Where the heavier nuclei go in HeH₄⁵⁺ as a piece of the face-centred cubic lattice

Sites 1–5 are fixed at (0,1,1), (1,0,1), (2,0,0), (3,0,1) and (4,1,1), in units of 1.4/√2. Arrangement I has He on 1; II has He on 2; III has He on 3. The other sites hold protons. An electron in ℝ³ has H = −½Δ − Σ Zᵢ/rᵢ in atomic units, Zᵢ being the 5 charges and rᵢ its distances to them. How do I, II and III rank by the ground energy E, and by E + U with the nuclear repulsion U?

Bounds are rounded outwards (lower ones down, upper ones up). Differences and the percentage come from the printed bounds.

First, each one's point group, its repulsion, and the upper bound from an atomic orbital exp(−Zᵢrᵢ) on the best site:
I (C₁): U = 5/1.4 + 1/√3.92 + 3/√5.88 + 3/√9.8 + 2/√15.68 is in [6.777075, 6.777076]. Site 1 feels the potential 1/1.4 + 1/2.42 + 1/3.13 + 1/3.96 ≈ 1.70, and gives E ≤ −3.68.
II (C₁): U = 6/1.4 + 2/√3.92 + 2/√5.88 + 3/√9.8 + 1/√15.68 is in [7.331505, 7.331506]. Site 2 feels the potential 2/1.4 + 1/1.98 + 1/3.13 ≈ 2.25, and gives E ≤ −4.23.
III (Cs): U = 6/1.4 + 1/√3.92 + 4/√5.88 + 2/√9.8 + 1/√15.68 is in [7.331777, 7.331778]. Site 3 feels the potential 2/1.4 + 2/2.42 ≈ 2.26, and gives E ≤ −4.23.

By Lieb's monotonicity theorem, E can't fall if none of the 10 distances shrinks. No matching of equal nuclei does that for any two of I, II and III.

Write E = −k²/2. Relative to −½Δ + k²/2, each k/rᵢ has the eigenvalue 1/n on the nth shell of Sturmians (hydrogen orbitals with exponent k) about its site. Raising these to 1/(N+1) past shell N can only strengthen the attraction, and dropping them only weaken it, so finite matrices enclose E (Birman–Schwinger). The table has these enclosures, and how many of the 3 pairs they order.
N | I | II | III | by E | by E+U | time
2 | [−5.60, −2.63] | [−5.65, −2.96] | [−5.65, −2.98] | 0 | 0 | 80 ms
4 | [−4.26, −3.37] | [−4.57, −3.88] | [−4.56, −3.91] | 0 | 0 | 0.1 s
6 | [−3.97, −3.64] | [−4.39, −4.16] | [−4.41, −4.22] | 2 | 0 | 0.4 s
9 | [−3.88, −3.77] | [−4.335, −4.263] | [−4.360, −4.299] | 2 | 0 | 3.2 s

N = 9 leaves open II/III in E, and I/II, I/III, II/III in E + U. The ground state is invariant under its point group, and the same shells give a floor ρ under the second invariant level. So an invariant Gaussian trial function with variance σ² has Temple's E ≥ ⟨H⟩ − σ²/(ρ − ⟨H⟩).
I: 565 functions (18 s) give E ≤ ⟨H⟩ ≤ −3.833791 and σ² ≤ 9.78×10⁻⁵; with ρ = −3.24, E(I) ≥ −3.833791 − 9.78×10⁻⁵/0.593791 ≥ −3.83396.
II: 565 functions (19 s) give E ≤ ⟨H⟩ ≤ −4.3077390 and σ² ≤ 0.000106; with ρ = −3.18, E(II) ≥ −4.3077390 − 0.000106/1.127739 ≥ −4.307833.
III: 308 functions (11 s) give E ≤ ⟨H⟩ ≤ −4.3364131 and σ² ≤ 0.000115; with ρ = −2.92, E(III) ≥ −4.3364131 − 0.000115/1.4164131 ≥ −4.336495.

With the best bounds above, the differences in E are II − III in [0.02858, 0.02876] and I − II in [0.47377, 0.47405]. So III < II < I. The widest enclosure is 0.034% of the least difference between III and I, 0.5024531. The differences in E + U are III − I in [0.05199, 0.05225] and II − III in [0.02830, 0.02849]. So I < III < II.